Proving Temple's hypothesis for ¹A′, ³A′ and ³A″ in BeH₂⁴⁺ (triangle with sides R and 3R/2 at 120°, R = 1.25 bohr)

Two electrons move in the continuum around fixed nuclei: H(1) is a distance R from Be and H(2) is 3R/2 from it, at an angle of 120°, where R = 1.25. In atomic units Ĥ = h₁ + h₂ + 1/r₁₂, with h = −∇²/2 − 1/r_H(1) − 4/r_Be − 1/r_H(2). Energies omit the nuclear repulsion, 4/1.25 + 4/1.875 + 1/2.724 ≈ 5.700. The point group is Cs, with H(1) at (1.23, 0, 0), Be at (0.0088, −0.28, 0) and H(2) at (−1.26, 1.10, 0). In each of the sectors ¹A′ (totally symmetric), ³A′ and ³A″ (transforming like z), the levels are E₀ ≤ E₁ ≤ …, with each multiplet counted once. How much repulsion must a bound on E₁ keep for Temple's inequality to bound E₀?

Bounds are rounded outwards (lower ones and ρ down, upper ones up). Gaps and widths come from the printed numbers, and the gaps are rounded up.

For a normalized ψ of K symmetrized correlated Gaussians, λ = ⟨Ĥ⟩ is an upper bound and r = (Ĥ − λ)ψ is the residual. If λ < ρ ≤ E₁, then (Ĥ − E₀)(Ĥ − ρ) ≥ 0, which gives Temple's E₀ ≥ λ − ‖r‖²/(ρ − λ). Even with half its kinetic energy, h is certified to stay above −18.5. So with T the electrons' kinetic energy and any s > 0, Ĥ + c ≥ (T + s)/2 for c = 37 + s/2. Dividing the product by Ĥ + c discounts the residual's short wavelengths, and gives the weighted bound E₀ ≥ λ − μ(ρ + c)/(ρ − λ) for a certified μ ≥ 2⟨r|(T + s)⁻¹|r⟩. Both norms are rounded up far enough to cover the rounding of λ.

The states of h below −0.86 are counted by the eigenvalues above 1 of its Birman–Schwinger kernel. Expanding that in 1950 Sturmians, with a bound on the rest, shows that eigenvalue number 31 is at most 0.946, so there are only 30: 20×a′ + 10×a″. Gaussian orbitals |i⟩ approximate those, and 11×a′ + 4×a″ more, marked °, allow for correlation. Bounds on their residuals prove h ≥ Σ eᵢ|i⟩⟨i| − 0.86(1 − P), where P projects on all 45. These are the main ones used below, with their radius about the centre of charge, their mean inverse distance from each kind of centre (which shows where they sit) and their e:

orbital | √⟨r²⟩ | ⟨1/r_H(1)⟩ | ⟨1/r_Be⟩ | ⟨1/r_H(2)⟩ | e
1a′ | 0.511 | 0.81 | 4.00 | 0.53 | −9.339
2a′ | 1.28 | 1.47 | 1.07 | 0.42 | −3.674
3a′ | 1.31 | 0.57 | 0.99 | 0.93 | −3.399
1a″ | 1.27 | 0.68 | 1.07 | 0.49 | −3.145
4a′ | 1.5 | 0.58 | 1.07 | 0.47 | −3.001
5a′ | 2.0 | 0.49 | 0.68 | 1.05 | −2.168
2a″ | 2.1 | 0.52 | 0.56 | 0.52 | −1.831
7a′ | 2.3 | 0.58 | 0.61 | 0.44 | −1.810
3a″ | 2.2 | 0.52 | 0.57 | 0.42 | −1.755
8a′ | 2.6 | 0.58 | 0.55 | 0.34 | −1.712
9a′ | 2.5 | 0.43 | 0.54 | 0.45 | −1.688
4a″ | 2.7 | 0.41 | 0.53 | 0.34 | −1.589
8a″ | 4.1 | 0.31 | 0.33 | 0.31 | −1.050
12a″° | 2.0 | 0.73 | 1.09 | 0.48 | −0.160

Without repulsion a configuration has its bare energy, the sum of its e. A state with an electron outside P is only known to lie above −9.339 − 0.86 = −10.199, a ceiling on every bound from these orbitals. Bazley's projection restores part of the repulsion: by Cauchy–Schwarz, 1/r₁₂ is at least the operator that is (Q r₁₂ Q)⁻¹ on a set Q of configurations and 0 elsewhere, so that replacement lowers every level. A bound is set either by an eigenvalue of the matrix inside Q or by something left outside. Q starts from the lowest two configurations. Each later step adds the lowest one outside if that holds the bound down, and otherwise the one that gains most at that step. The first few give a certificate: with their bare energies D on a diagonal and a rounded matrix M ≥ Q r₁₂ Q, completing squares in D + M⁻¹ − x leaves as many negative ones as there are eigenvalues below x. That is done with the exact M⁻¹ and shown rounded, without terms under 0.0005, and rounding M and x can leave it a little below the table's row for the same configurations. The conclusions use each table's last row, and not these short certificates. Each table also shows how far below λ the two bounds on E₀ fall with that ρ, rounded up.

¹A′ has 31·32/2 (a′⊗a′) + 14·15/2 (a″⊗a″) = 601 configurations. With K = 128 (6.4 s), λ = −16.3317857, ‖r‖² = 1.23, s = 10, c = 42 and μ = 4.24×10⁻⁶.

added to Q | its bare energy | ρ set by | ρ | ρ − λ | Temple gap | weighted gap
nothing |  | 1a′ 2a′ | −13.013 | 3.3187857 | 0.371 | 0.0000371
(1a′)² | −9.339 − 9.339 = −18.678 | 1a′ 2a′ | −13.013 | 3.3187857 | 0.371 | 0.0000371
1a′ 2a′ | −9.339 − 3.674 = −13.013 | 1a′ 3a′ | −12.738 | 3.5937857 | 0.343 | 0.0000346
1a′ 3a′ | −9.339 − 3.399 = −12.738 | 1a′ 4a′ | −12.340 | 3.9917857 | 0.309 | 0.0000316
1a′ 4a′ | −9.339 − 3.001 = −12.340 | Q's matrix | −12.185 | 4.1467857 | 0.297 | 0.0000305
1a′ 8a′ | −9.339 − 1.712 = −11.051 | Q's matrix | −12.170 | 4.1617857 | 0.296 | 0.0000304
1a′ 7a′ | −9.339 − 1.810 = −11.149 | Q's matrix | −12.157 | 4.1747857 | 0.295 | 0.0000304
all 601 |  | Q's matrix | −12.050 | 4.2817857 | 0.288 | 0.0000297

Dropping the repulsion already gives ρ > λ. For the first three, with x = −12.186:

rows of M | rows of M⁻¹, to four decimals | diagonal of D + M⁻¹ − x
0.549  −0.096  −0.078 | 1.8610  0.1418  0.1038 | −4.6310
−0.096  1.230  0.041 | 0.1418  0.8246  −0.0169 | −0.0024
−0.078  0.041  1.343 | 0.1038  −0.0169  0.7511 | 0.1991

The quadratic form is about −4.631(v₁ − 0.031v₂ − 0.022v₃)² + 0.201(v₃ − 0.068v₂)² + 0.0010v₂². Outside Q nothing is below 1a′ 4a′ at −12.340, so E₁ ≥ −12.34.

³A′ has 31·30/2 (a′⊗a′) + 14·13/2 (a″⊗a″) = 556 configurations. With K = 256 (29 s), λ = −12.14786, ‖r‖² = 1.23, s = 10, c = 42 and μ = 1.41×10⁻⁵.

added to Q | its bare energy | ρ set by | ρ | ρ − λ | Temple gap | weighted gap
nothing |  | 1a′ 3a′ | −12.738 | −0.59014 | no bound | no bound
1a′ 2a′ | −9.339 − 3.674 = −13.013 | 1a′ 4a′ | −12.340 | −0.19214 | no bound | no bound
1a′ 3a′ | −9.339 − 3.399 = −12.738 | Q's matrix | −12.241 | −0.09314 | no bound | no bound
1a′ 4a′ | −9.339 − 3.001 = −12.340 | Q's matrix | −12.023 | 0.12486 | 9.86 | 0.00339
1a′ 5a′ | −9.339 − 2.168 = −11.507 | Q's matrix | −12.011 | 0.13686 | 8.99 | 0.00309
1a′ 9a′ | −9.339 − 1.688 = −11.027 | Q's matrix | −12.003 | 0.14486 | 8.50 | 0.00292
1a′ 8a′ | −9.339 − 1.712 = −11.051 | Q's matrix | −11.999 | 0.14886 | 8.27 | 0.00285
all 556 |  | Q's matrix | −11.949 | 0.19886 | 6.19 | 0.00214

In this order it takes three configurations to lift ρ above λ. For the first three, with x = −12.024:

rows of M | rows of M⁻¹, to four decimals | diagonal of D + M⁻¹ − x
1.294  −0.032  0.059 | 0.7747  0.0155  −0.0324 | −0.2143
−0.032  1.398  −0.097 | 0.0155  0.7192  0.0505 | 0.0052
0.059  −0.097  1.363 | −0.0324  0.0505  0.7387 | 0.4227

The quadratic form is about 0.423(v₃ − 0.077v₁ + 0.120v₂)² − 0.217(v₁ − 0.089v₂)² + 0.0009v₂². Outside Q nothing is below 1a′ 5a′ at −11.507, so E₁ ≥ −12.024, against the table's −12.023.

³A″ has 31·14 (a′⊗a″) = 434 configurations. With K = 256 (36 s), λ = −11.587089, ‖r‖² = 1.28, s = 10, c = 42 and μ = 1.33×10⁻⁵.

added to Q | its bare energy | ρ set by | ρ | ρ − λ | Temple gap | weighted gap
nothing |  | 1a′ 2a″ | −11.170 | 0.417089 | 3.07 | 0.000984
1a′ 1a″ | −9.339 − 3.145 = −12.484 | 1a′ 2a″ | −11.170 | 0.417089 | 3.07 | 0.000984
1a′ 2a″ | −9.339 − 1.831 = −11.170 | 1a′ 3a″ | −11.094 | 0.493089 | 2.60 | 0.000834
1a′ 3a″ | −9.339 − 1.755 = −11.094 | 1a′ 4a″ | −10.928 | 0.659089 | 1.95 | 0.000628
1a′ 4a″ | −9.339 − 1.589 = −10.928 | Q's matrix | −10.689 | 0.898089 | 1.43 | 0.000464
1a′ 8a″ | −9.339 − 1.050 = −10.389 | Q's matrix | −10.679 | 0.908089 | 1.41 | 0.000459
1a′ 12a″° | −9.339 − 0.160 = −9.499 | Q's matrix | −10.669 | 0.918089 | 1.40 | 0.000454
all 434 |  | Q's matrix | −10.658 | 0.929089 | 1.38 | 0.000449

Dropping the repulsion already gives ρ > λ. For the first three, with x = −10.69:

rows of M | rows of M⁻¹, to four decimals | diagonal of D + M⁻¹ − x
1.256  −0.052  −0.180 | 0.8066  0.0186  0.0671 | −0.9874
−0.052  2.079  0.049 | 0.0186  0.4817  −0.0094 | 0.0017
−0.180  0.049  2.150 | 0.0671  −0.0094  0.4709 | 0.0669

The quadratic form is about −0.987(v₁ − 0.019v₂ − 0.068v₃)² + 0.0715(v₃ − 0.114v₂)² + 0.0011v₂². Outside Q nothing is below 1a′ 4a″ at −10.928, so E₁ ≥ −10.928.

Below, E₀ is enclosed by λ and the smallest gap. Separate Ritz calculations bound E₁ from above. The width of E₀'s enclosure is given relative to the ionization energy (the ion's ground energy, from a separate trial function, less this level's upper bound: −9.337 + 16.331 = 6.994 for ¹A′, −9.337 + 12.147 = 2.810 for ³A′, −9.337 + 11.587 = 2.250 for ³A″).

sector | leading configurations of E₀ → E₁ (uncertified) | E₀ | width | E₁ | E₁ − E₀
¹A′ | (1a′)² (98%) → 1a′ 2a′ (95%) | [−16.3318154, −16.3317857] | 0.00042% | [−12.05, −12.017] | [4.281, 4.315]
³A′ | 1a′ 2a′ (96%) → 1a′ 3a′ (93%) | [−12.15000, −12.14786] | 0.076% | [−11.949, −11.939] | [0.198, 0.211]
³A″ | 1a′ 1a″ (96%) → 1a′ 2a″ (94%) | [−11.587538, −11.587089] | 0.020% | [−10.658, −10.643] | [0.929, 0.945]

The second Ritz value of ψ's Gaussians, −11.937 in ¹A′, −11.924 in ³A′ and −10.625 in ³A″, is above E₁ and would be a false ρ. The lowest triplet is ³A′, as the same methods give ³A″ ≥ −11.587538.